Sum-rule bounds on the π polarizability of formaldazine

Formaldazine, C₂H₄N₂, is the planar all-trans zigzag CH₂–N–N–CH₂, numbered 1 to 4 in that order. Its chain bonds lie in the yz plane at ±30° to +y, with the even atoms towards +z, and all its angles are 120°. Its bonds, and their symmetric copies, are C1–N2 = 1.27, N2–N3 = 1.37 and C–H = 1.09 Å. Ĥ is the Coulomb Hamiltonian of 4 π electrons (26 more are frozen) in 4 orbitals: π₁² π₂² of Hartree–Fock (RHF) in cc-pVDZ, and the 2 virtual π combinations closest to the STO-3G space. Its rounded integrals define a finite-basis problem, not the continuum one. Energies are in Eh, with totals counted from E(RHF) = −186.895 Eh. The Fock levels are π₁ −0.539 (36% each on N2 and N3), π₂ −0.380 (29% each on C1 and C4), π₃ 0.194 (36% each on C1 and C4) and π₄ 0.332 (29% each on N2 and N3). Percentages are uncertified weights of orbitals on atoms and, below, of vectors in excitations i → a of the RHF determinant (only the largest are listed).

ψ is the lowest of 12 ¹Ag states (in C₂h). An excited state n, at ω above it, has strength s = |⟨n|Y|ψ⟩|², where Y sums the electrons' coordinates. Bound α_yy = 2Σs/ω, and likewise α_zz, in atomic units, from the sums m_k = Σsωᵏ, which are expectation values in ψ, and a sharp floor under ω. Bounds are rounded outwards. Widths are taken from the printed bounds; other table entries, intermediate steps and diagnostics use unrounded values.

Y takes ψ into 8 excited ¹Bu states, as 92% π₂ → π₃. The lowest (95% π₂ → π₃) has ω ≥ Δ = 0.426. Both ψ and Δ come from an untimed diagonalization, and are then verified. The sums are m₀ = 3.53737, m₁ = 1.54383, m₂ = 0.685064 and m₃ = 0.313117. Putting every ω at Δ gives Unsöld's α_yy ≤ 2m₀/Δ = 7.0747/0.426 ≈ 16.7. The mean is a₁ = m₁/m₀ = 0.43644, so by convexity α_yy ≥ 7.0747/0.43644 ≈ 16.21. With the variance b₁² = m₂/m₀ − a₁² ≈ 0.00319, the worst case is a 2×2 matrix with elements a₁, b₁ and a* that has one level at Δ. That needs a* = 0.426 + 0.00319/(0.43644 − 0.426) ≈ 0.7316, so α_yy ≤ 7.0747/(0.43644 − 0.00319/0.7316) ≈ 16.38. From m₃ the true element is a₂ ≈ 0.8161, and 7.0747/(0.43644 − 0.00319/0.8161) ≈ 16.356 is a lower bound again. In general the sums through m_2k fix k Lanczos steps, and α_yy = 2m₀/(a₁ − b₁²/(a₂ − b₂²/…)). As the derivatives of 1/ω alternate in sign, this is too low when cut off after a_k (Gauss), and too high when closed by the a* that puts a pole at Δ (Radau):
k | a_k | b_k | a* | α_yy ≥ | ≤ | width/middle
1 | 0.4364 | 0.05647 | 0.7316 | 16.21 | 16.38 | 1.0%
2 | 0.8161 | 0.1985 | 0.8922 | 16.3567 | 16.3652 | 0.052%
3 | 1.339 | 0.3250 | 0.6622 | 16.3622 | 16.3631 | 0.0055%

The 3 steps take <0.1 ms. At k = 2, Gauss puts the rounded strengths 3.464 at 0.428 and 0.073 at 0.824, and Radau 3.400 at 0.426, 0.125 at 0.660 and 0.012 at 1.058. The uncertified spectrum's main lines are 3.43 at 0.427 (95% π₂ → π₃), 0.0512 at 0.657 (92% π₁ → π₄) and 0.0442 at 0.776 (50% π₂² → π₃ π₄). Radau's pole at Δ gives 98% of its bound, and the real level 98% of α_yy. The upper side has 29% of the unrounded slack. The oscillator strengths sum to 2m₁ = 3.09, against 4 active electrons.

Z takes ψ into 8 excited ¹Bu states, as 58% π₁ → π₄ and 38% π₂ → π₃. The lowest (95% π₂ → π₃) has ω ≥ Δ = 0.426. Here m₀ = 0.8939, so α_zz ≤ 1.788/0.426 ≈ 4.20, and then:
k | a_k | b_k | a* | α_zz ≥ | ≤ | width/middle
1 | 0.5564 | 0.1204 | 0.5372 | 3.21 | 3.38 | 5.2%
2 | 0.5625 | 0.1322 | 1.118 | 3.3693 | 3.3741 | 0.14%
3 | 1.410 | 0.3951 | 0.9618 | 3.37305 | 3.37355 | 0.015%

By each table's last row, the difference α_yy − α_zz lies in [12.98865, 12.99005], and its sign is settled at k = 1. At a frequency ν < 0.426, 2/ω becomes 1/(ω − ν) + 1/(ω + ν). At k = 3, the ν² coefficient of α_yy lies in [88.706, 88.758], and α_yy(ν) in:
ν | k = 1 | k = 2 | k = 3
0.13 | [17.78, 18.04] | [18.003, 18.021] | [18.0138, 18.0159]
0.26 | [25.12, 25.96] | [25.823, 25.913] | [25.873, 25.891]
0.38 | [67.0, 79.1] | [76.3, 78.8] | [77.49, 78.38]

Changing N2–N3 from 1.37 Å, with new orbitals:
N2–N3 | Δ | m₀ | a₁ | b₁ | α_yy at k = 1 | at k = 3
1.20 Å | 0.396 | 4.123 | 0.4016 | 0.0513 | [20.53, 20.70] | [20.6861, 20.6866]
1.50 Å | 0.450 | 3.199 | 0.4625 | 0.0557 | [13.83, 13.97] | [13.9614, 13.9622]
1.60 Å | 0.466 | 3.010 | 0.4791 | 0.0522 | [12.56, 12.68] | [12.6634, 12.6640]

So α_yy falls at each step from 1.20 Å to 1.60 Å.